Two-electron density-matrix bounds for BeAsH, (6e, 7o)

The model geometry is Cs, with these bond lengths in Å: Be–As 1.98; As–H 1.57. Angle: H–As–Be 68°. H is the Coulomb Hamiltonian of 6 electrons in the 7 natural orbitals of a ¹A′ CASSCF/cc-pVDZ solution, with 16 inner orbitals (12 a′, 4 a″) kept full. This finite model is defined by its integrals in double precision, and its lower bounds say nothing about the continuum.

Orbitals (Cs labels; main atomic weights):
1 (a′): σ(As–H); As 4p 50%, H 1s 43%
2 (a″): π(Be–As); As 4p 83%, Be 2p 17%
3 (a′): σ(Be–As); As 4p 55%, Be 2s 32%
4 (a′): σ*(Be–As); Be 2s 51%, As 4p 39%
5 (a″): π*(Be–As); Be 2p 77%, As 4p 17%
6 (a′): σ*(As–H); As 4p 47%, H 1s 39%
7 (a′): Be 2p

The determinant Φ with occupations |2220000⟩ lies at −2249.2889 hartree. E is H's lowest singlet eigenvalue, in millihartree (mEh) from there, and −E will be called the correlation energy. How closely does each positivity condition bound E, and what does it forbid?

Energy bounds are rounded outwards (lower ones down, upper ones up). The gaps and percentages that follow come from the printed numbers, and are rounded down where marked ≥.

⟨H⟩ is linear in the one- and two-electron density matrices (the moments), so its minimum under conditions that every state obeys is a lower bound, here certified in interval arithmetic. The minimizing moments are called the optimum. With annihilators a, occupations n = a†a and their total N, ⟨B†B⟩ ≥ 0 for any linear combination B of monomials aa (D), a†a† (Q) or a†a (G). For aaa (T1) or a†aa (T2), the three-electron terms cancel in ⟨B†B + BB†⟩ ≥ 0. The moments are spin-invariant, and obey the sum rules ⟨X(N − 6)⟩ = ⟨XS_z⟩ = 0 for X = 1 or a†a. So the 6 electrons form 6 singlet and 9 triplet pairs, and the 8 holes 10 and 18. The 365 distinct moments fill blocks of these sizes.
operators | A′ | A″
D, Q, spin 0 | 18 | 10
D, Q, spin 1 | 11 | 10
G, spin 0 | 29 | 20
G, spin 1 | 29 | 20
T1, spin 1/2 | 60 | 52
T1, spin 3/2 | 15 | 20
T2, spin 1/2 | 185 | 158
T2, spin 3/2 | 75 | 72

H couples Φ by V = 115 mEh to a function with occupations |2111100⟩ that lies Δ = 584 above it, so those two alone reach about Δ/2 − √(V² + Δ²/4) = −22. Full CI (260 ¹A′ functions) gives a state Ψ with the leading weights |2220000⟩ 0.901, |2111100⟩ 0.023, |2202000⟩ 0.018, |2020200⟩ 0.013, |0220020⟩ 0.0098, |2200200⟩ 0.0043 and occupations 1.952, 1.935, 1.907, 0.078, 0.070, 0.034, 0.024. Ψ proves E ≤ −81.276 and is numerically exact, so a lower bound's gap to that is its own slack. Among cheaper upper bounds, CISD (51 functions) gives −74.9, CISDT (134 functions) gives −76.5 and CISDTQ (222 functions) gives −81.00.

In the ladder, Pauli caps each spin orbital at one electron. An eigenvalue is the least value of a condition's mean square over B with coefficients of norm 1, and the last column has those below −10⁻⁵ of the next two conditions, at each optimum.
conditions | E ≥ | gap | gap over −E | seconds | eigenvalues
D | −851 | 769.724 | 947% | 0.1 | Q −1.9, G −5.5
D+Pauli | −612 | 530.724 | 653% | 0.1 | Q −1.0, G −2.4
DQ | −373 | 291.724 | 359% | 0.1 | G −1.1, T1 −0.28
DG | −96.70 | 15.424 | 19% | 0.3 | Q −0.051, T1 −0.050
DQG | −94.16 | 12.884 | 16% | 0.3 | T1 −0.016, T2 −0.022
DQG+T1 | −85.39 | 4.114 | 5.1% | 0.5 | T2 −0.0046
DQG+T2 | −81.857 | 0.581 | 0.71% | 2.5 | –
DQG+T1+T2 | −81.857 | 0.581 | 0.71% | 2.7 | –

D alone lets orbital 3 [σ(Be–As)] hold 2.68 electrons, and Pauli closes 31% of the D gap.

The D+Pauli optimum violates Q, for example on orbital 1 [σ(As–H)]. For B = a†₁↑a†₁↓, B†B = (1−n₁↑)(1−n₁↓) = 1 − n₁↑ − n₁↓ + n₁↑n₁↓ has the mean 0.017 in Ψ, but −0.754 in that optimum. In all, Q closes 45% of the D+Pauli gap. Imposing this inequality alone gives E ≥ −597, or 6.3% of the gain from Q.

The DQ optimum violates G, for example on orbitals 2 [π(Be–As)], 3 [σ(Be–As)], 4 [σ*(Be–As)] and 5 [π*(Be–As)]. Take B₁ = a†₄↓a₃↓, B₂ = a†₅↑a₂↑ and B₃ = a†₃↑a₄↑.
rounded mean of | Ψ | DQ
B₁†B₁ = n₃↓(1−n₄↓) = n₃↓ − n₃↓n₄↓ | 0.948 | 0.858
B₂†B₂ = n₂↑(1−n₅↑) = n₂↑ − n₂↑n₅↑ | 0.960 | 0.813
B₃†B₃ = (1−n₃↑)n₄↑ = n₄↑ − n₃↑n₄↑ | 0.034 | 0.138
B₁†B₂ = a†₃↓a₄↓a†₅↑a₂↑ = −a†₃↓a†₅↑a₄↓a₂↑ | 0.014 | −0.001
B₁†B₃ = a†₃↓a₄↓a†₃↑a₄↑ = a†₃↑a†₃↓a₄↓a₄↑ | −0.136 | −0.363
B₂†B₃ = a†₂↑a₅↑a†₃↑a₄↑ = −a†₂↑a†₃↑a₅↑a₄↑ | −0.042 | −0.336
For B = B₁ + B₂ + 2B₃, the last column gives ⟨B†B⟩ = 0.858 + 0.813 + 4×0.138 − 2×0.001 − 4×0.363 − 4×0.336 = −0.575, against 1.360 in Ψ. In all, G closes 96% of the DQ gap. Imposing this 3×3 block alone gives E ≥ −360, or 4.7% of the gain from G. All of G on these 4 orbitals gives E ≥ −283, or 32% of that gain.

The DG optimum violates Q, for example on orbitals 2 [π(Be–As)], 3 [σ(Be–As)] and 5 [π*(Be–As)]. Take B₁ = a†₅↑a†₅↓, B₂ = a†₃↑a†₃↓ and B₃ = a†₂↑a†₂↓.
rounded mean of | Ψ | DG
B₁†B₁ = (1−n₅↑)(1−n₅↓) = 1 − n₅↑ − n₅↓ + n₅↑n₅↓ | 0.949 | 0.947
B₂†B₂ = (1−n₃↑)(1−n₃↓) = 1 − n₃↑ − n₃↓ + n₃↑n₃↓ | 0.029 | 0.032
B₃†B₃ = (1−n₂↑)(1−n₂↓) = 1 − n₂↑ − n₂↓ + n₂↑n₂↓ | 0.017 | 0.023
B₁†B₂ = a₅↓a₅↑a†₃↑a†₃↓ = a†₃↑a†₃↓a₅↓a₅↑ | −0.065 | −0.087
B₁†B₃ = a₅↓a₅↑a†₂↑a†₂↓ = a†₂↑a†₂↓a₅↓a₅↑ | −0.117 | −0.144
B₂†B₃ = a₃↓a₃↑a†₂↑a†₂↓ = a†₂↑a†₂↓a₃↓a₃↑ | 0.014 | −0.007
For B = B₁ + 2B₂ + 4B₃, the last column gives ⟨B†B⟩ = 0.947 + 4×0.032 + 16×0.023 − 4×0.087 − 8×0.144 − 16×0.007 = −0.169, against 0.365 in Ψ. In all, Q closes 16% of the DG gap. Imposing this 3×3 block alone gives E ≥ −96.59, or 4.3% of the gain from Q. All of Q on these 3 orbitals gives E ≥ −96.56, or 5.5% of that gain.

The DQG optimum violates T1, for example on orbitals 1 [σ(As–H)], 2 [π(Be–As)] and 6 [σ*(As–H)]. For B = a₆↑a₂↑a₁↑ (braces are anticommutators), {B†, B} = n₁↑n₂↑n₆↑ + (1−n₁↑)(1−n₂↑)(1−n₆↑) = 1 − n₁↑ − n₂↑ − n₆↑ + n₁↑n₂↑ + n₁↑n₆↑ + n₂↑n₆↑ has the mean 0.002 in Ψ, but −0.005 in that optimum. In all, T1 closes 68% of the DQG gap. Imposing this inequality alone gives E ≥ −93.90, or 3.0% of the gain from T1. All of T1 on these 3 orbitals gives E ≥ −93.90, or 3.0% of that gain.

The DQG optimum violates T2, for example on orbitals 1 [σ(As–H)], 5 [π*(Be–As)] and 6 [σ*(As–H)]. Take B₁ = a†₅↓a₆↑a₁↓ and B₂ = a†₅↑a₆↑a₁↑.
rounded mean of | Ψ | DQG
{B₁†, B₁} = n₁↓(1−n₅↓)n₆↑ + (1−n₁↓)n₅↓(1−n₆↑) = n₅↓ − n₁↓n₅↓ + n₁↓n₆↑ − n₅↓n₆↑ | 0.005 | 0.001
{B₂†, B₂} = n₁↑(1−n₅↑)n₆↑ + (1−n₁↑)n₅↑(1−n₆↑) | 0.003 | −0.001
{B₁†, B₂} = −[n₆↑ + (1−n₆↑)]a†₁↓a†₅↑a₅↓a₁↑ = −a†₁↓a†₅↑a₅↓a₁↑ | −0.001 | −0.005
The last column's −0.001 for B₂ is already impossible, and the cross term makes it worse. For B = B₁ + B₂, ⟨B†B + BB†⟩ = 0.001 − 0.001 − 2×0.005 = −0.010, against 0.006 in Ψ. In all, T2 closes 95% of the DQG gap. Imposing this 2×2 block alone gives E ≥ −93.89, or 2.2% of the gain from T2. All of T2 on these 3 orbitals gives E ≥ −93.60, or 4.6% of that gain.

The DQG+T1 optimum violates T2, for example on orbitals 2 [π(Be–As)], 3 [σ(Be–As)], 4 [σ*(Be–As)] and 5 [π*(Be–As)]. Take B₁ = a†₄↓a₅↑a₃↑ and B₂ = a†₅↓a₅↑a₂↑.
rounded mean of | Ψ | DQG+T1
{B₁†, B₁} = n₃↑(1−n₄↓)n₅↑ + (1−n₃↑)n₄↓(1−n₅↑) = n₄↓ − n₃↑n₄↓ + n₃↑n₅↑ − n₄↓n₅↑ | 0.0356 | 0.0403
{B₂†, B₂} = n₂↑n₅↑(1−n₅↓) + (1−n₂↑)(1−n₅↑)n₅↓ | 0.0053 | 0.0033
{B₁†, B₂} = −[n₅↑ + (1−n₅↑)]a†₃↑a†₅↓a₄↓a₂↑ = −a†₃↑a†₅↓a₄↓a₂↑ | 0.0120 | 0.0133
In the last column the cross term's size exceeds the Cauchy–Schwarz limit √(0.0403×0.0033) = 0.0115. For B = B₁ − 3B₂, ⟨B†B + BB†⟩ = 0.0403 + 9×0.0033 − 6×0.0133 = −0.0098, against 0.0113 in Ψ. In all, T2 closes 86% of the DQG+T1 gap. Imposing this 2×2 block alone gives E ≥ −85.36, or 0.8% of the gain from T2. All of T2 on these 4 orbitals gives E ≥ −85.33, or 1.7% of that gain.

The optima's moments, here and above, are uncertified. In this selection, n with no arrow counts both spins, and S is an orbital's spin.
rounded mean of | Ψ | DQG+T1+T2 | DQG+T1 | DQG | DQ
n₁ | 1.952 | 1.951 | 1.947 | 1.945 | 1.731
n₂ | 1.935 | 1.932 | 1.920 | 1.901 | 1.629
n₃ | 1.907 | 1.905 | 1.898 | 1.897 | 1.717
n₄ | 0.078 | 0.080 | 0.097 | 0.095 | 0.277
n₅ | 0.070 | 0.072 | 0.074 | 0.084 | 0.280
n₆ | 0.034 | 0.035 | 0.037 | 0.044 | 0.180
n₇ | 0.024 | 0.025 | 0.027 | 0.035 | 0.185
a†₄↑a†₄↓a₃↓a₃↑ | −0.136 | −0.137 | −0.142 | −0.150 | −0.363
a†₅↑a†₅↓a₂↓a₂↑ | −0.117 | −0.119 | −0.123 | −0.136 | −0.293
a†₆↑a†₆↓a₁↓a₁↑ | −0.102 | −0.102 | −0.106 | −0.110 | −0.257
S₃·S₄ | −0.016 | −0.015 | −0.015 | −0.012 | −0.008
S₂·S₅ | −0.015 | −0.015 | −0.016 | −0.013 | −0.007

So −81.857 ≤ E ≤ −81.276. CISD provably holds at least 74.9/94.16 ≥ 79.5% of the correlation energy by DQG, and 74.9/81.857 ≥ 91.5% by DQG+T1+T2.